Local energies for hard-core bosons on a graph of seven sites and twelve bonds

The bonds ⟨ij⟩ are 1–2, 1–3, 2–3, 2–4, 2–5, 3–4, 3–5, 3–6, 3–7, 4–5, 4–7, 5–6. N bosons, at most one to a site, have H = Σ [V nᵢnⱼ − t(bᵢ†bⱼ + bⱼ†bᵢ)]. Enclose the lowest eigenvalue E₀ for
  (a) N = 5; t = 2 on 1–2, 2–3, 3–4, 3–5, 4–7, 5–6 and 1 elsewhere; V = −4 on 1–3, 3–6, 3–7, 6 on 2–4, 2–5, 4–5 and 3 elsewhere
  (b) N = 5; t = 1; V = −2
  (c) N = 5; t = 3; V = 2

Bounds are rounded outwards (lower ones down, upper ones up). Percentages come from the rounded numbers as printed.

(a) No off-diagonal element is positive, so by Perron–Frobenius some ground state is nonnegative and has every symmetry. Up to the site permutations (1 6 7)(2 5 4) and (1 6)(2 5), the amplitudes (with their weights) are ψ₁ on 1111100 (3), ψ₂ on 1111010 (6), ψ₃ on 1111001 (3), ψ₄ on 1110011 (3), ψ₅ on 1101110 (3), ψ₆ on 1101011 (3). The weight w counts the configurations that share an amplitude. H is symmetric for the squared norm Σ wψ², and ⟨H⟩ = Σ wψ(Hψ)/Σ wψ². On the amplitudes, H acts as
  (Hψ)₁ = 26ψ₁ − 4ψ₂ − 2ψ₅
  (Hψ)₂ = −2ψ₁ + 6ψ₂ − ψ₃ − 2ψ₄ − 2ψ₅ − ψ₆
  (Hψ)₃ = −2ψ₂ + 10ψ₃ − 2ψ₅ − ψ₆
  (Hψ)₄ = −4ψ₂ − 8ψ₄ − 4ψ₆
  (Hψ)₅ = −2ψ₁ − 4ψ₂ − 2ψ₃ + 24ψ₅ − 2ψ₆
  (Hψ)₆ = −2ψ₂ − ψ₃ − 4ψ₄ − 2ψ₅ + 10ψ₆
The row sums are 20, −2, 5, −16, 14, 1, so E₀ ≥ −16 (Gershgorin).

For any positive ψ, the lowest level is a weighted average of the entry-by-entry ratios Hψ/ψ, as the overlap of ψ with that nonnegative ground state shows. So the least ratio is a lower bound (Barta), while ⟨H⟩ is an upper bound. ψ = (1, 1, 1, 3, 1, 1) gives Hψ = (20, −6, 5, −32, 14, −7), with ratios of about 20, −6, 5, −10.67, 14, −7. The least gives E₀ ≥ −32/3 ≥ −10.6667, and ⟨H⟩ = (60 − 36 + 15 − 288 + 42 − 21)/(3 + 6 + 3 + 27 + 3 + 3) = −76/15 ≤ −5.0666.

ψ = (1, 3, 1, 17, 1, 4) gives Hψ = (12, −25, −2, −164, 0, −37), with ratios of about 12, −8.33, −2, −9.65, 0, −9.25. The least gives E₀ ≥ −164/17 ≥ −9.6471, and ⟨H⟩ = (36 − 450 − 6 − 8364 − 444)/(3 + 54 + 3 + 867 + 3 + 48) = −1538/163 ≤ −9.4355.

ψ = (2, 13, 3, 84, 3, 19) gives Hψ = (−6, −122, −21, −800, −28, −181), with ratios of about −3, −9.38, −7, −9.52, −9.33, −9.53. The least gives E₀ ≥ −181/19 ≥ −9.5264, and ⟨H⟩ = (−36 − 9516 − 189 − 201600 − 252 − 10317)/(12 + 1014 + 27 + 21168 + 27 + 1083) ≤ −9.5113.

Hence −9.5264 ≤ E₀ ≤ −9.5113, a gap of 0.43% of the trial energy's depth below the best unsymmetrized configuration (at −6). Numerically (uncertified) E₀ ≈ −9.5125, so the lower bound has 92% of the slack.

(b) Now
  (Hψ)₁ = −16ψ₁ − 2ψ₂ − 2ψ₅
  (Hψ)₂ = −ψ₁ − 13ψ₂ − ψ₃ − ψ₄ − ψ₅ − ψ₆
  (Hψ)₃ = −2ψ₂ − 14ψ₃ − ψ₅ − ψ₆
  (Hψ)₄ = −2ψ₂ − 12ψ₄ − 2ψ₆
  (Hψ)₅ = −2ψ₁ − 2ψ₂ − ψ₃ − 10ψ₅ − ψ₆
  (Hψ)₆ = −2ψ₂ − ψ₃ − 2ψ₄ − ψ₅ − 8ψ₆
The row sums are −20, −18, −18, −16, −16, −14, so E₀ ≥ −20.

ψ = (4, 2, 2, 1, 2, 1) gives Hψ = (−72, −36, −35, −18, −35, −18), with ratios −18, −18, −17.5, −18, −17.5, −18. The least gives E₀ ≥ −18, and ⟨H⟩ = (−864 − 432 − 210 − 54 − 210 − 54)/(48 + 24 + 12 + 3 + 12 + 3) = −304/17 ≤ −17.8823.

ψ = (90, 44, 39, 23, 42, 22) gives Hψ = (−1612, −788, −698, −408, −749, −391), with ratios of about −17.91, −17.91, −17.90, −17.74, −17.83, −17.77. The least gives E₀ ≥ −806/45 ≥ −17.9112, and ⟨H⟩ = (−435240 − 208032 − 81666 − 28152 − 94374 − 25806)/(24300 + 11616 + 4563 + 1587 + 5292 + 1452) ≤ −17.8912.

Hence −17.9112 ≤ E₀ ≤ −17.8912, a gap of 1.1% of the trial energy's depth below the best unsymmetrized configuration (at −16). Numerically E₀ ≈ −17.8915, so the lower bound has 99% of the slack.

(c) Now
  (Hψ)₁ = 16ψ₁ − 6ψ₂ − 6ψ₅
  (Hψ)₂ = −3ψ₁ + 9ψ₂ − 3ψ₃ − 3ψ₄ − 3ψ₅ − 3ψ₆
  (Hψ)₃ = −6ψ₂ + 14ψ₃ − 3ψ₅ − 3ψ₆
  (Hψ)₄ = −6ψ₂ + 4ψ₄ − 6ψ₆
  (Hψ)₅ = −6ψ₁ − 6ψ₂ − 3ψ₃ + 10ψ₅ − 3ψ₆
  (Hψ)₆ = −6ψ₂ − 3ψ₃ − 6ψ₄ − 3ψ₅
The row sums are 4, −6, 2, −8, −8, −18, so E₀ ≥ −18.

ψ = (2, 3, 2, 4, 3, 6) gives Hψ = (−4, −24, −17, −38, −24, −57), with ratios −2, −8, −8.5, −9.5, −8, −9.5. The least gives E₀ ≥ −19/2 = −9.5, and ⟨H⟩ = (−24 − 432 − 102 − 456 − 216 − 1026)/(12 + 54 + 12 + 48 + 27 + 108) = −752/87 ≤ −8.6436.

ψ = (2, 4, 3, 6, 4, 9) gives Hψ = (−16, −36, −21, −54, −32, −81), with ratios −8, −9, −7, −9, −8, −9. The least gives E₀ ≥ −9, and ⟨H⟩ = (−96 − 864 − 189 − 972 − 384 − 2187)/(12 + 96 + 27 + 108 + 48 + 243) = −782/89 ≤ −8.7865.

ψ = (19, 39, 27, 60, 37, 89) gives Hψ = (−152, −345, −234, −528, −326, −786), with ratios of about −8, −8.85, −8.67, −8.8, −8.81, −8.83. The least gives E₀ ≥ −115/13 ≥ −8.8462, and ⟨H⟩ = (−8664 − 80730 − 18954 − 95040 − 36186 − 209862)/(1083 + 9126 + 2187 + 10800 + 4107 + 23763) ≤ −8.8010.

Hence −8.8462 ≤ E₀ ≤ −8.8010, a gap of 0.31% of the trial energy's depth below the best unsymmetrized configuration (at 6). Numerically E₀ ≈ −8.8017, so the lower bound has 98% of the slack.